The best order of 9 unequal ions in a linear harmonic trap

9 classical particles move on the x axis: 5 of kind A (charge q = 1, trap energy x²), 2 of kind B (charge q = 2, trap energy 1.5x²), 1 of kind C (charge q = 3, trap energy x²) and 1 of kind D (charge q = 3, trap energy 1.5x²). A pair at distance r adds qq′/r. Find the order in the ground state, and enclose its energy E₀.

Bounds, including the cost of other orders, are rounded outwards (lower ones down, upper ones up), and the closest rival's energy down and its slack up. Percentages come from the printed bounds.

Clusters first. Write each trap energy as kx²/2. The k total 21, so Lagrange's identity bounds the trap energy below by Σ_pairs kk′r²/42, and each pair can be minimized alone.
pair | number | energy | best r | minimum
AA | 10 | (2/21)r² + 1/r | 1.738 | 0.8631
AB | 10 | (1/7)r² + 2/r | 1.913 | 1.5683
AC | 5 | (2/21)r² + 3/r | 2.507 | 1.7952
AD | 5 | (1/7)r² + 3/r | 2.19 | 2.0550
BB | 1 | (3/14)r² + 4/r | 2.105 | 2.8497
BC | 2 | (1/7)r² + 6/r | 2.759 | 3.2621
BD | 2 | (3/14)r² + 6/r | 2.41 | 3.7342
CD | 1 | (1/7)r² + 9/r | 3.158 | 4.2746
So E₀ ≥ 64.68. The sum of a triple's three such pair energies has the minimum (certified as below) AAA 2.889 (×10), AAB 4.407 (×20), AAC 4.757 (×10), AAD 5.382 (×10), BAB 6.524 (×5), BAC 6.994 (×10), BAD 7.876 (×10), CAD 8.439 (×5), BBC 10.099 (×1), BBD 11.313 (×1), CBD 11.937 (×2). Each pair lies in 7 triples, and dividing the total by 7 gives E₀ ≥ 69.60. The 126 clusters of 4, divided by 21, give 73.40. The 126 clusters of 5, divided by 35, give 76.55.

In a fixed order each pair energy is convex in x′ − x, so it lies above its tangent at trial positions, a constant force qq′/r². The particles then decouple. With G the net force on one from the others, minimizing kx²/2 − Gx gives E ≥ E_trial − Σ (kx − G)²/(2k) for that whole order. Take CBAAAAABD at −3.01, −1.68, −1.01, −0.54, −0.1, 0.34, 0.8, 1.44, 2.58. For each later particle, a row gives the distance, the pair energy and the force on that particle.
C₁ | 1.33, 4.5113, 3.3919 | 2, 1.5, 0.75 | 2.47, 1.2146, 0.4917 | 2.91, 1.0309, 0.3543 | 3.35, 0.8955, 0.2673 | 3.81, 0.7874, 0.2067 | 4.45, 1.3483, 0.303 | 5.59, 1.61, 0.288
B₂ | 0.67, 2.9851, 4.4553 | 1.14, 1.7544, 1.5389 | 1.58, 1.2658, 0.8012 | 2.02, 0.9901, 0.4901 | 2.48, 0.8065, 0.3252 | 3.12, 1.2821, 0.4109 | 4.26, 1.4085, 0.3306
A₃ | 0.47, 2.1277, 4.5269 | 0.91, 1.0989, 1.2076 | 1.35, 0.7407, 0.5487 | 1.81, 0.5525, 0.3052 | 2.45, 0.8163, 0.3332 | 3.59, 0.8357, 0.2328
A₄ | 0.44, 2.2727, 5.1653 | 0.88, 1.1364, 1.2913 | 1.34, 0.7463, 0.5569 | 1.98, 1.0101, 0.5102 | 3.12, 0.9615, 0.3082
A₅ | 0.44, 2.2727, 5.1653 | 0.9, 1.1111, 1.2346 | 1.54, 1.2987, 0.8433 | 2.68, 1.1194, 0.4177
A₆ | 0.46, 2.1739, 4.7259 | 1.1, 1.8182, 1.6529 | 2.24, 1.3393, 0.5979
A₇ | 0.64, 3.125, 4.8828 | 1.78, 1.6854, 0.9469
B₈ | 1.14, 5.2632, 4.6168
particle | G | kx | slack
C₁ | −6.0529 | −6.02 | 0.00027
B₂ | −4.9603 | −5.04 | 0.0011
A₃ | −1.9491 | −2.02 | 0.0013
A₄ | −1.2744 | −1.08 | 0.0094
A₅ | −0.1325 | −0.2 | 0.0011
A₆ | 0.786 | 0.68 | 0.0028
A₇ | 1.5248 | 1.6 | 0.0014
B₈ | 4.3195 | 4.32 | 4.2×10⁻⁸
D₉ | 7.7389 | 7.74 | 2.0×10⁻⁷
The rows' pair energies sum to 12.898 + 10.4925 + 6.1718 + 6.127 + 5.8019 + 5.3314 + 4.8104 + 5.2632, and the trap adds 28.4660. The minimum for CBAAAAABD is therefore in [85.344, 85.363].

trial for CBAAAAABD | lower | upper | gap/E₀
equal spacing 0.7 from −2.9, matched to the equilibrium | −5 | 95 | 117%
equilibrium rounded to 0.1 | 81.6 | 85.6 | 4.7%
equilibrium rounded to 0.01 | 85.344 | 85.363 | 0.022%
equilibrium rounded to 0.001 | 85.36117 | 85.36140 | 0.00027%
Measured from the final upper bound, the cluster bounds leave 24%, 18%, 14% and 10%.

The closest rival, CBAAAABAD, taken at −3.02, −1.68, −1.01, −0.55, −0.1, 0.35, 0.94, 1.59, 2.56, has the unbalanced forces 0.035, −0.03, −0.166, 0.282, −0.063, −0.247, 0.147, 0.06, 0.001, so it can't go below its energy less its slack, 85.591 − 0.048 = 85.543. Certifying all 756 orders (up to reflection) at their equilibria, in interval arithmetic, took 1.2 s. The table has the lowest 14 and the highest two.
rank | order | spacings | E, at least
1 | CBAAAAABD | 1.34, 0.67, 0.47, 0.44, 0.44, 0.46, 0.64, 1.14 | 85.36137
2 | CBAAAABAD | 1.34, 0.67, 0.47, 0.45, 0.45, 0.60, 0.65, 0.97 | 85.590
3 | CABAAAABD | 1.15, 0.68, 0.61, 0.45, 0.44, 0.46, 0.64, 1.14 | 85.660
4 | CBBAAAAAD | 1.34, 0.83, 0.60, 0.45, 0.44, 0.46, 0.50, 0.95 | 85.699
5 | CBAAABAAD | 1.34, 0.67, 0.47, 0.45, 0.58, 0.60, 0.51, 0.96 | 85.744
6 | CBABAAAAD | 1.34, 0.68, 0.61, 0.58, 0.45, 0.46, 0.51, 0.95 | 85.786
7 | CBAABAAAD | 1.34, 0.67, 0.47, 0.58, 0.58, 0.47, 0.51, 0.95 | 85.808
8 | CAABAAABD | 1.14, 0.54, 0.61, 0.59, 0.45, 0.46, 0.64, 1.14 | 85.867
9 | CABAAABAD | 1.15, 0.68, 0.61, 0.45, 0.45, 0.60, 0.65, 0.97 | 85.892
10 | CAAAAABBD | 1.13, 0.53, 0.47, 0.45, 0.45, 0.59, 0.80, 1.15 | 85.966
11 | CAAABAABD | 1.14, 0.53, 0.48, 0.58, 0.58, 0.47, 0.64, 1.14 | 85.978
12 | CAAAABABD | 1.14, 0.53, 0.47, 0.45, 0.58, 0.60, 0.65, 1.14 | 86.002
13 | CABAABAAD | 1.15, 0.68, 0.61, 0.46, 0.58, 0.60, 0.51, 0.96 | 86.053
14 | CAABAABAD | 1.14, 0.54, 0.61, 0.59, 0.46, 0.60, 0.65, 0.97 | 86.106
755 | AAABDCBAA | 0.58, 0.50, 0.59, 0.83, 0.98, 0.84, 0.62, 0.58 | 100.75
756 | AAABCDBAA | 0.58, 0.49, 0.58, 0.82, 0.97, 0.85, 0.63, 0.59 | 101.01
The first equilibrium's energy is at most 85.36138. So 85.36137 ≤ E₀ ≤ 85.36138, and the ground state is CBAAAAABD. Any inequivalent order costs at least 0.22 more, about 0.26% of E₀.